Sharing out the kinetic energy in H₄³⁺ as a tetrahedron

Nuclei 1–4 (charge 1) are 2 from the origin along (1,1,1), (1,−1,−1), (−1,1,−1) and (−1,−1,1). They are held fixed. An electron in ℝ³, at distances r₁, …, r₄ from them, has H = −½Δ − 1/r₁ − 1/r₂ − 1/r₃ − 1/r₄ in atomic units. How well do fragments of fewer than 4 nuclei bound its ground energy E from below?

Bounds are rounded outwards (lower ones down, upper ones up). Gaps, and the percentages of them closed, come from the printed bounds.

The point group Td makes all 4 sites equivalent. The distances are
site | to 1 | to 2 | to 3 | to 4
1 | 0 | 3.27 | 3.27 | 3.27

If H is an average of Hamiltonians with charges on fewer sites, E is at least the average of their ground energies, since H's ground state is a trial state for each of these fragments. If each fragment's weight is shared among its images under Td, it's enough to match the total charge 4 on {1–4}. Single atoms do best with charge 4 each, which gives E ≥ −8. For more sites, a search with linear programs picks weights, and charges in steps of 0.25. Pairs are certified in spheroidal coordinates, larger fragments by Birman–Schwinger.

With all pairs:
−½Δ − 2/r₁ − 2/r₂ (sites 3.27 apart) ≥ −2.645, weight 1
Its images average to H, so E ≥ −2.645.

With triples:
−½Δ − 1.25/r₁ − 1.25/r₂ − 1.25/r₃ (sites 3.27, 3.27, 3.27 apart) ≥ −1.694, weight 2/3
−½Δ − 1.5/r₁ − 1.5/r₂ − 1.5/r₃ ≥ −2.178, weight 1/3
The charges add up: (2/3)(3.75) + (1/3)(4.5) = 4 on {1–4}. So E ≥ −(2/3)(1.694) − (1/3)(2.178) ≥ −1.856.

All 4 nuclei together, with 20 Sturmian shells each, give −1.6339 ≤ E ≤ −1.6327 in 0.8 s. Gaps are measured from −1.6327.
fragments | site sets tried | lower | gap/(−E) | previous gap closed | time
atoms | 1 | −8 | 390% | – | –
all pairs | 1 | −2.645 | 62% | 84% | 50 ms
triples | 1 | −1.856 | 14% | 78% | 2.0 s

The pair bound lets each fragment choose its own state, with these uncertified moments:
state | ⟨−½Δ⟩ | ⟨1/r⟩ at 1–4
{1,2}, charges 2, 2 | 1.87 | 1.13
all 4 | 0.41 | 0.510
On average they pay 1.87 of kinetic energy for 4.52 of attraction, where the real state pays 0.41 for 2.0.

The nuclei repel by at least 1.837, so the −1.856 from triples, unlike the atoms' bound, puts this geometry above −0.5, the energy of hydrogen and 3 distant bare nuclei.